Sums of squares for the gap of an AKLT chain with biaxial anisotropy

On an infinite chain with the Cartesian spin-1 states |x⟩, |y⟩, |z⟩, Ω has amplitudes ⋯A(s₁)A(s₂)⋯, where
A(x) = [[0,1], [1,0]]
A(y) = [[0,4], [−4,0]]
A(z) = [[6,0], [0,−6]]
In H = Σhᵢ, each h projects 2 adjacent sites on the kernel of their density matrix in Ω. Bound the bulk gap Δ.

All bounds are rounded outwards (lower ones down, upper ones up). The percentage width comes from the printed bounds, as does the factor after “at least”, which is rounded down.

The entries of A(s₁)A(s₂) give the 2-site states that occur in Ω:
(1,1): |xx⟩ − 4|xy⟩ + 4|yx⟩ − 16|yy⟩ + 36|zz⟩
(1,2): −6|xz⟩ − 24|yz⟩ + 6|zx⟩ + 24|zy⟩
(2,1): 6|xz⟩ − 24|yz⟩ − 6|zx⟩ + 24|zy⟩
(2,2): |xx⟩ + 4|xy⟩ − 4|yx⟩ − 16|yy⟩ + 36|zz⟩
They span 4 of 9 dimensions. Products of length 2 span all 2×2 matrices and 3 sites have exactly 4 zero-energy states. So on any longer stretch those differ only by their end indices, and Ω is the infinite chain's only one. The range of h, split into the parts P that it does not mix, is the orthogonal complement, spanned by these vectors:
P₁: 4|xx⟩ − 2|yy⟩ − |zz⟩; 4|xx⟩ + 7|yy⟩ + 3|zz⟩
P₂: |xy⟩ + |yx⟩
P₃: |xz⟩ + |zx⟩
P₄: |yz⟩ + |zy⟩

The transfer map E(X) = ΣA(s)XA(s)ᵀ is [[36,17], [17,36]] on X₁₁,X₂₂ and [[−36,−15], [−15,−36]] on X₁₂,X₂₁. From (x + 51)(x + 21)(x − 19)(x − 53) = 0 its top eigenvalue is λ = 53, with left eigenvector L = diag(1, 1) and right R = diag(1, 1). The next in modulus is −51, so the correlation length is 26.0.

One site has density matrix [[1,0,0], [0,16,0], [0,0,36]]/53. A single mode Σₓe^(ikx)(Oₓ − ⟨O⟩)Ω is orthogonal to Ω, so Δ is at most its energy f/S, where f and S are the Fourier sums over all x of ⟨O₀†HOₓ⟩ and of the connected Cₓ = ⟨O₀†Oₓ⟩. Cₓ and S come from unrounded values. Leaving out each O that repeats a bound:
O | ⟨O⟩ | C₀, C₁, C₂ | f | k | S | Δ ≤
|x⟩⟨x| | 1/53 | 52/2809, 0, 0 | 0.019223 − 0.017800 cos k | 0 | 52/2809 | 0.0769
|x⟩⟨y| | 0 | 16/53, −16/2809, −0.00204 | 1341760/4362377 − (546624/4362377) cos k | 0 | 256/901 | 34/53
|x⟩⟨z| | 0 | 36/53, −36/2809, 0.00508 | 0.6920 + 0.2307 cos k | π | 153/212 | 0.640
|y⟩⟨y| | 16/53 | 592/2809, 0, 0 | 0.363 − 0.0585 cos k | 0 | 592/2809 | 1.45
|y⟩⟨z| | 0 | 36/53, −576/2809, 0.197 | 0.817 + 0.106 cos k | π | 612/53 | 0.0616
|z⟩⟨x| | 0 | 1/53, −36/2809, 0.00508 | 0.0103 − 0.00958 cos k | π | 13/212 | 0.325
|z⟩⟨y| | 0 | 16/53, −576/2809, 0.197 | 0.165 + 0.0176 cos k | π | 592/53 | 0.0132
|z⟩⟨z| | 36/53 | 612/2809, 0, 0 | 0.371 − 0.0652 cos k | 0 | 612/2809 | 1.41
Optimizing a plane wave of one tensor B that replaces the A's on 1, 2, 3, 4, 5 sites (8, 24, 72, 216, 648 parameters, 2 s) gives Δ ≤ 0.000740, 0.000740, 0.000740, 0.000740, 0.000740 at k = π.

Lower bounds. Let εₘ be the least nonzero level of m consecutive terms with open ends. Terms more than 1 apart commute, so their products are ≥ 0, and ‖h‖ ≤ 1. Squaring the block and adding its translates, as Knabe did, then gives Δ ≥ (mεₘ − 1)/(m − 1), which no length below makes positive. More flexibly, a semidefinite program makes Σᵢⱼhᵢhⱼ/(m − |i − j|) − γΣhᵢ/m + Y⊗1 − 1⊗Y ≥ 0 on the block, where Y acts on the excited states of m − 1 terms, within each class of strings that they connect. Over all translates Y cancels and only distant products are missing, so H² ≥ γH and Δ ≥ γ.
m | largest matrix | εₘ ≥ | unknowns in Y | γ | seconds
2 | 7 | 1/2 | 6 | none | 0.01
3 | 21 | 0.2932 | 78 | 0.000482 | 0.04
4 | 61 | 0.1914 | 780 | 0.000644 | 0.3
5 | 183 | 0.1345 | 7260 | 0.000703 | 62

What mattered at m = 4. Each version of that inequality is limited by a worst block state (uncertified), whose products at distance 0, 1, … add up to about the best γ, in units of its energy. With Y = 0 it has 14, 36, 36, 14% of its energy on successive terms, whereas Y forces equal shares.
version | % of its energy in the leading parts of h | products by distance | γ
Y = 0 | P₃: 67, P₂: 33, the rest: <1 | 1.000, −1.078, ≈0, ≈0 | none
no products beyond distance 1 | P₃: 43, P₁: 40, P₂: 17, the rest: <1 | 1.0000, −0.9994 | 0.000568
full | P₃: 67, P₂: 33, the rest: <1 | 1.0000, −0.9994, ≈0, ≈0 | 0.000644
The best trial state puts 4, 30, 66, ≈0% of its energy in P₁, P₂, P₃, P₄.

So 0.000703 ≤ Δ ≤ 0.000740, a width of 5.0% of the upper bound. The level ε₅ exceeds Δ by a factor of at least 181. A ring of 9 sites has gap 0.0610 (uncertified), but these bounds are for the infinite chain.